Finite-size gap criteria for a 5-state chain with a matrix-product ground state

On an infinite chain with the states |0⟩, |1⟩, |2⟩, |3⟩, |4⟩, Ω has amplitudes ⋯A(s₁)A(s₂)⋯, where
A(0) = [[1,0,0], [0,−1,0], [0,0,−2]]
A(1) = [[1,0,0], [0,−1,0], [0,0,1]]
A(2) = [[0,2,0], [0,0,−2], [−1,0,0]]
A(3) = [[0,1,0], [0,0,1], [1,0,0]]
A(4) = [[0,0,1], [1,0,0], [0,1,0]]
In H = Σhᵢ, each h projects 2 adjacent sites on the kernel of their density matrix in Ω. Bound the bulk gap Δ.

All bounds are rounded outwards (lower ones down, upper ones up). The percentage width comes from the printed bounds.

The entries of A(s₁)A(s₂) give the 2-site states that occur in Ω:
(1,1): |00⟩ + |01⟩ + |10⟩ + |11⟩ + 2|24⟩ + |34⟩ − |42⟩ + |43⟩
(1,2): 2|02⟩ + |03⟩ + 2|12⟩ + |13⟩ − 2|20⟩ − 2|21⟩ − |30⟩ − |31⟩ + |44⟩
(1,3): |04⟩ + |14⟩ − 4|22⟩ + 2|23⟩ − 2|32⟩ + |33⟩ − 2|40⟩ + |41⟩
(2,1): −|04⟩ − |14⟩ + 2|22⟩ − 2|23⟩ − |32⟩ + |33⟩ + |40⟩ + |41⟩
(2,2): |00⟩ + |01⟩ + |10⟩ + |11⟩ − 2|24⟩ + |34⟩ + 2|42⟩ + |43⟩
(2,3): 2|02⟩ − |03⟩ + 2|12⟩ − |13⟩ + 4|20⟩ − 2|21⟩ − 2|30⟩ + |31⟩ + |44⟩
(3,1): 2|02⟩ − 2|03⟩ − |12⟩ + |13⟩ − |20⟩ − |21⟩ + |30⟩ + |31⟩ + |44⟩
(3,2): −2|04⟩ + |14⟩ − 2|22⟩ − |23⟩ + 2|32⟩ + |33⟩ − |40⟩ − |41⟩
(3,3): 4|00⟩ − 2|01⟩ − 2|10⟩ + |11⟩ − |24⟩ + |34⟩ − 2|42⟩ + |43⟩
They span 9 of 25 dimensions. Products of length 2 span all 3×3 matrices and 3 sites have exactly 9 zero-energy states. So on any longer stretch those differ only by their end indices, and Ω is the infinite chain's only one. The range of h is the orthogonal complement, spanned by these vectors:
|01⟩ − |10⟩; |11⟩ − |34⟩; |11⟩ − |43⟩; |00⟩ + |01⟩ − |34⟩ − |43⟩; 4|00⟩ − 5|01⟩ − 4|10⟩ + 9|24⟩ − |34⟩ + 12|42⟩
|02⟩ + |03⟩ − |12⟩ − |13⟩; |02⟩ + |03⟩ + |21⟩ + |31⟩; |02⟩ − 2|44⟩; |02⟩ − |03⟩ + |12⟩ + 2|21⟩ − |31⟩; |12⟩ − |13⟩ − |21⟩ + 2|30⟩ − |44⟩; 2|13⟩ + |20⟩ + |21⟩ − |31⟩ + |44⟩
|04⟩ + |14⟩ − |23⟩; |22⟩ − 2|40⟩; |23⟩ + |32⟩ + |33⟩ + |40⟩ + |41⟩; |04⟩ − 2|14⟩ − |22⟩ − |23⟩ − |41⟩; |04⟩ + |22⟩ + |23⟩ + 3|33⟩ − 2|41⟩

H² is H plus anticommutators, and only those of overlapping terms can be negative. Projectors obey {h₁,h₂} ≥ −c(h₁ + h₂), where c² is the largest eigenvalue x < 1 of h₁h₂. Its distinct blocks with such an x above 0:
On the 41 states connected to |000⟩ h₁ and h₂ have ranks 26 and 26; x = 0.779
On the 42 states connected to |002⟩ h₁ and h₂ have ranks 27 and 27; x = 0.726
On the 42 states connected to |004⟩ h₁ and h₂ have ranks 27 and 27; x = 0.718
So c ≤ 0.883: H² ≥ (1 − 2c)H has coefficient −0.766 and fails.

Finite-size criteria. Let εₘ be the least nonzero level of m consecutive terms. Here ε₃ ≥ 0.1315, so for weights wⱼ the translates of (Σwⱼhⱼ)² sum to at least ε₃(Σwⱼ)²H/3, by Cauchy–Schwarz. That sum counts the products of terms n apart with weight qₙ = Σwⱼwⱼ₊ₙ. Compared with q₁H², it lacks only products of commuting terms, which are ≥ 0, and h² = h bounds its excess.
Knabe's flat weights: w = (1, 1, 1), q = (3, 2, 1), so 2H² + H ≥ (3²/3)·0.1315H, which is empty unless ε₃ > 1/3.
Gosset and Mozgunov's j(m + 1 − j): w = (3, 4, 3), q = (34, 24, 9), so 24H² + 10H ≥ (10²/3)·0.1315H, which is empty unless ε₃ > 3/10.

The transfer map E(X) = ΣA(s)XA(s)ᵀ is [[2,5,1], [1,2,5], [2,1,5]] on X₁₁,X₂₂,X₃₃ and [[−2,−3,1], [1,1,3], [−1,1,−1]] on X₁₂,X₂₃,X₃₁ (likewise transposed). From (x − 2)²(x − 8)(x² + 4x + 8)²(x² − x + 4) = 0 its top eigenvalue is λ = 8, with left eigenvector L = diag(13, 16, 31) and right R = diag(1, 1, 1). The next in modulus is 2.83e^(±0.75πi), so the correlation length is 0.962.

One site has density matrix [[153,−33,0,0,0], [−33,60,0,0,0], [0,0,147,−37,0], [0,0,−37,60,0], [0,0,0,0,60]]/480. A single mode Σₓe^(ikx)(Oₓ − ⟨O⟩)Ω is orthogonal to Ω, so Δ is at most its energy f/S, where f and S are the Fourier sums over all x of ⟨O₀†HOₓ⟩ and of the connected Cₓ = ⟨O₀†Oₓ⟩. Cₓ and S come from unrounded values. The 9 best distinct bounds from the |s⟩⟨t|, with k the best multiple of π/2 or π/3 for each O:
O | ⟨O⟩ | C₀, C₁, C₂ | f | k | S | Δ ≤
|0⟩⟨0| | 51/160 | 0.217, 0.0351, 0.00787 | 0.257 + 0.0524 cos k | 0 | 0.299 | 1.04
|0⟩⟨1| | −11/160 | 0.120, 0.0351, 0.00787 | 0.1152 + 0.01350 cos k | 0 | 0.2026 | 0.636
|0⟩⟨2| | 0 | 49/160, 7/1920, 7/1280 | 0.3042 + 0.01069 cos k | 0 | 0.3326 | 0.947
|0⟩⟨3| | 0 | 1/8, −43/3840, 0.00785 | 0.1257 − 0.01241 cos k | π | 641/4000 | 0.862
|0⟩⟨4| | 0 | 1/8, 1/192, 97/7680 | 0.120 + 0.00928 cos k | π | 0.139 | 0.797
|2⟩⟨0| | 0 | 51/160, 7/1920, 7/1280 | 0.271 + 0.00658 cos k | 0 | 0.345 | 0.805
|2⟩⟨1| | 0 | 1/8, −17/768, −7/10240 | 0.1037 − 0.01686 cos k | 2π/3 | 0.1554 | 0.722
|2⟩⟨3| | −37/480 | 0.119, −0.0273, −0.00168 | 0.1095 − 0.02282 cos k | π | 0.1680 | 0.788
|2⟩⟨4| | 0 | 1/8, −7/960, −0.00550 | 0.10408 + 0.015784 cos k | 2π/3 | 0.14963 | 0.643
Optimizing a plane wave of one tensor B that replaces the A's on 1, 2, 3 sites (36, 180, 900 parameters, 9 s) gives Δ ≤ 0.212, 0.182, 0.178 at k = 35π/48.

The lower bounds from each length follow, but no length makes a finite-size criterion positive. A semidefinite program also finds a γ for which H² − γH splits into positive m-term pieces and positive distant products, so Δ ≥ γ.
m | largest matrix | εₘ ≥ | unknowns in the program | γ | seconds
2 | 42 | 0.1175 | 51 | fails (≈ −0.53) | 0.06
3 | 209 | 0.1315 | 2301 | 0.109 | 6

So 0.109 ≤ Δ ≤ 0.178, a width of 39% of the upper bound.